Bounds on the magnetization curve of the mixed-spin (1, 3/2) Heisenberg antiferromagnet on the two-sublattice square lattice

Spins 1 (A sites) and 3/2 (B sites) sit on the infinite square lattice. Its 2D cell has two sites (A, B), and B(1,0) is B shifted by (1,0) cells. Each cell's four bonds are equivalent, with J = 1: A–B, A–B(1,0), A–B(0,1), A–B(1,1).
H = Σ J Sᵢ·Sⱼ − h Σ Sᶻᵢ counts each bond once, with ħ = 1. Bound the ground-state energy per site e at every h ≥ 0, and the field h* at which all spins become polarized.

Decimal bounds and ranges are rounded outwards (lower ends down, upper ends up). Gaps come from the rounded bounds.

Let c be the mean of ⟨S·S⟩ over the bonds, and m that of ⟨Sᶻ⟩, which by site letter is m = (1/2)m(A) + (1/2)m(B). Then e = 2c − hm. A piece with total spin T has Tᶻ ≤ T, so any rising line under its levels, plotted against T, is an operator inequality in Tᶻ. Averaged over the piece's symmetry copies, it holds for these means in any state. S₁, S₂, … are a piece's spins as listed, and a sum of spins shares its letter with its quantum number.

The bond A–B has levels −5/2, −1, 3/2 at T = 1/2, 3/2, 5/2, so c ≥ max[−5/2, (3/2)m(A) + (3/2)m(B) − 13/4, (5/2)m(A) + (5/2)m(B) − 19/4].
(a) On the square {A, A(1,0), B(1,0), B(1,1)} (opposite corners first), K = S₁+S₂, L = S₃+S₄ and T = K+L give K·L = (1/2)T(T+1) − (1/2)L(L+1) − (1/2)K(K+1). Its lowest level for each T is −6, −8, −6, −3, 1, 6 at T = 0, 1, 2, 3, 4, 5, and Tᶻ averages to 2m(A) + 2m(B). So
  4c ≥ max[−8, 4m(A) + 4m(B) − 10, 6m(A) + 6m(B) − 12, 8m(A) + 8m(B) − 15, 10m(A) + 10m(B) − 19].
(b) On the four-arm star {A, B, B(1,0), B(0,1), B(1,1)}, K = S₂+S₃+S₄+S₅ and T = S₁+K give S₁·K = (1/2)T(T+1) − (1/2)K(K+1) − 1. Its lowest level for each T is −2, −3, −4, −5, −6, −7, −1, 6 at T = 0, 1, 2, 3, 4, 5, 6, 7, and Tᶻ averages to m(A) + 4m(B). So
  4c ≥ max[−7, 6m(A) + 24m(B) − 37, 7m(A) + 28m(B) − 43].

Minimizing e under these, with c ≤ 3/2, |m(A)| ≤ 1 and |m(B)| ≤ 3/2, gives a broken line:
h | optimal c | optimal m(A), m(B) | e ≥
0 to 4 | −7/4 | −2/3, 17/12 | −7/2 − (3/8)h
4 to 6 | −3/2 | −7/18, 25/18 | −3 − (1/2)h
6 to 8 | −3/4 | 1/9, 25/18 | −3/2 − (3/4)h
8 to 10 | 1/4 | 4/7, 10/7 | 1/2 − h
above 10 | 3/2 | 1, 3/2 | 3 − (5/4)h
As e is concave in h, and its slope is at least −5/4, only the corners need proof, each by a positive combination of the inequalities:
  h = 0: e = 2c ≥ −7/2
  h = 4: e = 2(c − m(A) − m(B)) ≥ −5
  h = 6: e = (2c − 3m(A) − 3m(B)) ≥ −6
  h = 8: e = 2(c − 2m(A) − 2m(B)) ≥ −15/2
  h = 10: e = (2c − 5m(A) − 5m(B)) ≥ −19/2

Trial states give upper bounds. In the cone state the spins have azimuth 0° at A, 180° at B in every cell, and one polar angle θ. So e ≤ −3 sin²θ + 3 cos²θ − (5/4)h cos θ, which is least at cos θ = (5/48)h, up to 1.
State 1 has A down and the rest up: c = −3/2 and m = 1/4, so e ≤ −3 − (1/4)h.
State 2 has all spins up: c = 3/2 and m = 5/4, so e ≤ 3 − (5/4)h.

The pieces are added one at a time below. Gaps are relative to 3.000, the size of the trial energy at h = 0. The last column is what the inequalities allow once e is at most the trial energy, before that is rounded.
h | e ≥ from bonds | with (a) | with (b) | e ≤ | gap | m over its saturated value
0 | −5.000 | −4.000 | −3.500 | −3.000 (state 1) | 17% | ≤ 0.40
2 | −5.500 | −4.500 | −4.250 | −3.500 (state 1) | 25% | ≤ 0.50
4 | −6.000 | −5.000 | −5.000 | −4.041 (cone) | 32% | 0.10 to 0.70
6 | −6.500 | −6.000 | −6.000 | −5.343 (cone) | 22% | 0.24 to 0.84
8 | −8.000 | −7.500 | −7.500 | −7.166 (cone) | 11% | 0.46 to 0.94

Above h = 10 the lower bound equals the polarized state's energy, so h* ≤ 10. The cone is lower than that state up to h = 48/5. Small tilts εu, with u = 3, −2 on A, B, do better. As Σ(uᵢ − uⱼ)² is 100, they change a cell's energy by ε²/2 times hΣSᵢuᵢ² − ΣJSᵢSⱼ(uᵢ − uⱼ)² = 15h − 150, which is negative for h < 10. So h* = 10 exactly.